The scattering length of the finite-range potential 1 − r⁴ in the s wave, bounded by its Born series

In the continuum in three dimensions, H = −∇² + g v(r) (ħ = 1, mass ½), with v(r) = 1 − r⁴ for r < 1 and v = 0 beyond. At zero energy and ℓ = 0 the radial function R approaches 1 − a/r. How tightly do N Born terms confine a at g = 25 and g = −3.4, and what changes with ℓ = 1?

Bounds are rounded outwards (lower ones down, upper ones up), as is the limit on the eigenvalues x, but coefficients in formulas go to the nearest. Percentages, except shares of μ, come from the printed numbers.

Expand R = Σ(−g)ⁿfₙ from the free solution f₀ = 1. Later orders are bounded and solve −fₙ₊₁″ − 2fₙ₊₁′/r = v fₙ with fₙ₊₁′(1) = −fₙ₊₁(1). Then a = m₀g − m₁g² + m₂g³ − …, with mₙ = fₙ₊₁(1).

v f₀ = 1 − r⁴
f₁ = 1/3 − r²/6 + r⁶/42
m₀ = 4/21 ≈ 0.1904762
v f₁ = 1/3 − r²/6 − r⁴/3 + 4r⁶/21 − r¹⁰/42
f₂ = 23/252 − r²/18 + r⁴/120 + r⁶/126 − r⁸/378 + r¹²/6552
m₁ = 608/12285 ≈ 0.04949125
v f₂ = 23/252 − r²/18 − 209r⁴/2520 + 4r⁶/63 − 83r⁸/7560 − r¹⁰/126 + 55r¹²/19656 − r¹⁶/6552
f₃ = 125339/5159700 − 23r²/1512 + r⁴/360 + 209r⁶/105840 − r⁸/1134 + 83r¹⁰/831600 + r¹²/19656 − 11r¹⁴/825552 + r¹⁸/2240784
m₂ = 705728/53918865 ≈ 0.01308870
m₃ ≈ 0.003467693, m₄ ≈ 0.0009189094, m₅ ≈ 0.0002435090, m₆ ≈ 0.00006452954

These are moments of a positive measure μ on the eigenvalues x of the Birman–Schwinger kernel K = √v (−∇²)⁻¹ √v, and a = ∫ g dμ/(1 + gx). Here Tr K = 1/3 ≈ 0.33333 and Tr K² = 1/14 ≈ 0.071429, which exceeds each x², so 0 < x < 1/3.7. For g > −3.7, Jensen's inequality for dμ shows that (4g/21)/(1 + 152g/585) is below a for repulsion and above it for attraction. For x dμ it gives a ≤ 4g/21 − (608g²/12285)/(1 + 22054g/83391). For (1 − 3.7x)dμ, whose mean is (m₁ − 3.7m₂)/(m₀ − 3.7m₁) = 71648/495957, it gives a ≥ 0.0158085g/(1 + 71648g/495957) + 0.174668g/(1 + 10g/37). With m₀m₂ − m₁² ≈ 0.000043702, m₀m₃ − m₁m₂ ≈ 0.000012737 and m₁m₃ − m₂² ≈ 3.0633×10⁻⁷, the two-point Gauss rule sharpens the first formula to (4g/21 + 0.00602151g²)/(1 + 0.291442g + 0.00700940g²). Decimals are shown rounded, while these formulas, the Born sums and the bounds use unrounded ones. The tables use such rules for N moments, fixing nodes at the ends of the range as needed (Radau, Lobatto), and gaps are relative to a as found by direct integration.

At g = 25 the series diverges, its radius being below m₀/m₁ ≈ 3.849:
N | Born sum | lower | upper | gap
1 | 4.762 | 0.613 | 4.77 | 617%
2 | −26.17 | 0.635 | 0.775 | 21%
3 | 178.3 | 0.648 | 0.699 | 7.6%
4 | −1176 | 0.6730 | 0.693 | 3.0%
5 | 7797 | 0.67321 | 0.67432 | 0.16%
6 | −51650 | 0.6740856 | 0.67428 | 0.029%
7 | 342200 | 0.6740870 | 0.67409597 | 0.0013%
Direct integration (uncertified) gives 0.67409500, so the upper bound has 95% of the slack at N = 4. The hard sphere's a ≤ 1 beats the upper bound up to N = 1.

At g = −3.4 the sector has no bound state, since 3.4 < 3.7:
N | Born sum | lower | upper | gap
1 | −0.6476 | −7.99 | −0.64 | 115%
2 | −1.220 | −7.71 | −5.55 | 34%
3 | −1.734 | −7.44 | −6.322 | 17%
4 | −2.198 | −6.91 | −6.4133 | 7.7%
5 | −2.615 | −6.429 | −6.414608 | 0.22%
6 | −2.991 | −6.41510 | −6.41464872 | 0.0070%
Direct integration (uncertified) gives −6.41464906, so the four-term sum misses by 66% and the Gauss rule by 0.021%.

With ℓ = 1, R approaches r − a/r², R/r = Σ(−g)ⁿfₙ, f₀ = 1 and −fₙ₊₁″ − 4fₙ₊₁′/r = v fₙ with fₙ₊₁′(1) = −3fₙ₊₁(1):
v f₀ = 1 − r⁴
f₁ = 1/9 − r²/10 + r⁶/54
m₀ = 4/135 ≈ 0.02962963
v f₁ = 1/9 − r²/10 − r⁴/9 + 16r⁶/135 − r¹⁰/54
f₂ = 41/4860 − r²/90 + r⁴/280 + r⁶/486 − 2r⁸/1485 + r¹²/9720
m₁ = 32/18711 ≈ 0.001710224
v f₂ = 41/4860 − r²/90 − 331r⁴/68040 + 16r⁶/1215 − 409r⁸/83160 − r¹⁰/486 + 31r¹²/21384 − r¹⁶/9720
f₃ = 28799/50519700 − 41r²/48600 + r⁴/2520 + 331r⁶/3674160 − 2r⁸/13365 + 409r¹⁰/10810800 + r¹²/87480 − 31r¹⁴/5089392 + r¹⁸/3674160
m₂ = 299072/2791213425 ≈ 0.0001071477
m₃ ≈ 6.831421×10⁻⁶
Now Tr K = 1/9 ≈ 0.11111 and Tr K² = 11/2430 ≈ 0.0045267, so 0 < x < 1/14.8. For g > −14.8, 0.00752954g/(1 + 0.0288164g) + 0.0221001g/(1 + 5g/74) ≤ a ≤ 4g/135 − (32g²/18711)/(1 + 9346g/149175). At g = 25 that is 0.3148 ≤ a ≤ 0.3243, around the integrated 0.31921, a gap of 3.0% instead of 7.6%. The Gauss rule (4g/135 + 0.000562394g²)/(1 + 0.0767008g + 0.000810943g²) gives a ≥ 0.31896. Numerically, the largest x is 1/15.59 instead of 1/3.774, and its share of μ 87% instead of 98%.